Local energies for the transverse-field Ising model on a triangular prism

The bonds ⟨ij⟩ are 1–2, 1–3, 1–4, 2–3, 2–5, 3–6, 4–5, 4–6, 5–6. With Pauli matrices, H = Σ J ZᵢZⱼ − Σ h Xᵢ. Enclose the lowest eigenvalue E₀ for
  (a) J = 1; h = 1
  (b) J = −3 on 1–4, 2–5, 3–6 and 1 elsewhere; h = 4

Bounds are rounded outwards (lower ones down, upper ones up). Percentages come from the rounded numbers as printed.

(a) No off-diagonal element is positive, so by Perron–Frobenius some ground state is nonnegative and has every symmetry. Up to the site permutations (1 5 3 4 2 6) and (1 2)(4 5), and flipping all spins, the amplitudes (with their weights) are ψ₁ on ↑↑↑↑↑↑ (2), ψ₂ on ↓↑↑↑↑↑ (12), ψ₃ on ↓↓↑↑↑↑ (12), ψ₄ on ↓↑↑↓↑↑ (6), ψ₅ on ↓↑↑↑↓↑ (12), ψ₆ on ↓↓↓↑↑↑ (2), ψ₇ on ↓↓↑↓↑↑ (12), ψ₈ on ↓↓↑↑↑↓ (6). The weight w counts the configurations that share an amplitude. H is symmetric for the squared norm Σ wψ², and ⟨H⟩ = Σ wψ(Hψ)/Σ wψ². On the amplitudes, H acts as
  (Hψ)₁ = 9ψ₁ − 6ψ₂
  (Hψ)₂ = −ψ₁ + 3ψ₂ − 2ψ₃ − ψ₄ − 2ψ₅
  (Hψ)₃ = −2ψ₂ + ψ₃ − ψ₆ − 2ψ₇ − ψ₈
  (Hψ)₄ = −2ψ₂ + ψ₄ − 4ψ₇
  (Hψ)₅ = −2ψ₂ − 3ψ₅ − 2ψ₇ − 2ψ₈
  (Hψ)₆ = −6ψ₃ + 3ψ₆
  (Hψ)₇ = −2ψ₃ − 2ψ₄ − 2ψ₅ − ψ₇
  (Hψ)₈ = −2ψ₃ − 4ψ₅ − 5ψ₈
The row sums are 3, −3, −5, −5, −9, −3, −7, −11, so E₀ ≥ −11 (Gershgorin).

For any positive ψ, the lowest level is a weighted average of the entry-by-entry ratios Hψ/ψ, as the overlap of ψ with that nonnegative ground state shows. So the least ratio is a lower bound (Barta), while ⟨H⟩ is an upper bound. ψ = (1, 2, 2, 2, 4, 2, 3, 6) gives Hψ = (−3, −9, −16, −14, −34, −6, −19, −50), with ratios of about −3, −4.5, −8, −7, −8.5, −3, −6.33, −8.33. The least gives E₀ ≥ −17/2 = −8.5, and ⟨H⟩ = (−6 − 216 − 384 − 168 − 1632 − 24 − 684 − 1800)/(2 + 48 + 48 + 24 + 192 + 8 + 108 + 216) = −2457/323 ≤ −7.6068.

ψ = (2, 3, 4, 3, 10, 3, 5, 16) gives Hψ = (0, −24, −31, −23, −78, −15, −39, −128), with ratios of about 0, −8, −7.75, −7.67, −7.8, −5, −7.8, −8. The least gives E₀ ≥ −8, and ⟨H⟩ = (−864 − 1488 − 414 − 9360 − 90 − 2340 − 12288)/(8 + 108 + 192 + 54 + 1200 + 18 + 300 + 1536) = −6711/854 ≤ −7.8583.

Hence −8 ≤ E₀ ≤ −7.8583, a gap of 5.0% of the trial energy's depth below the best unsymmetrized configuration (at −5). Numerically (uncertified) E₀ ≈ −7.8742, so the lower bound has 89% of the slack.

(b) Now
  (Hψ)₁ = −3ψ₁ − 24ψ₂
  (Hψ)₂ = −4ψ₁ − ψ₂ − 8ψ₃ − 4ψ₄ − 8ψ₅
  (Hψ)₃ = −8ψ₂ + 5ψ₃ − 4ψ₆ − 8ψ₇ − 4ψ₈
  (Hψ)₄ = −8ψ₂ − 11ψ₄ − 16ψ₇
  (Hψ)₅ = −8ψ₂ + ψ₅ − 8ψ₇ − 8ψ₈
  (Hψ)₆ = −24ψ₃ + 15ψ₆
  (Hψ)₇ = −8ψ₃ − 8ψ₄ − 8ψ₅ − 5ψ₇
  (Hψ)₈ = −8ψ₃ − 16ψ₅ + 7ψ₈
The row sums are −27, −25, −19, −35, −23, −9, −29, −17, so E₀ ≥ −35.

ψ = (3, 3, 3, 5, 3, 2, 4, 3) gives Hψ = (−81, −83, −61, −143, −77, −42, −108, −51), with ratios of about −27, −27.67, −20.33, −28.6, −25.67, −21, −27, −17. The least gives E₀ ≥ −143/5 = −28.6, and ⟨H⟩ = (−486 − 2988 − 2196 − 4290 − 2772 − 168 − 5184 − 918)/(18 + 108 + 108 + 150 + 108 + 8 + 192 + 54) = −9501/373 ≤ −25.4718.

ψ = (9, 8, 6, 16, 7, 4, 11, 5) gives Hψ = (−219, −212, −158, −416, −185, −84, −287, −125), with ratios of about −24.33, −26.5, −26.33, −26, −26.43, −21, −26.09, −25. The least gives E₀ ≥ −53/2 = −26.5, and ⟨H⟩ = (−3942 − 20352 − 11376 − 39936 − 15540 − 672 − 37884 − 3750)/(162 + 768 + 432 + 1536 + 588 + 32 + 1452 + 150) ≤ −26.0648.

Hence −26.5 ≤ E₀ ≤ −26.0648, a gap of 2.9% of the trial energy's depth below the best unsymmetrized configuration (at −11). Numerically E₀ ≈ −26.0743, so the lower bound has 98% of the slack.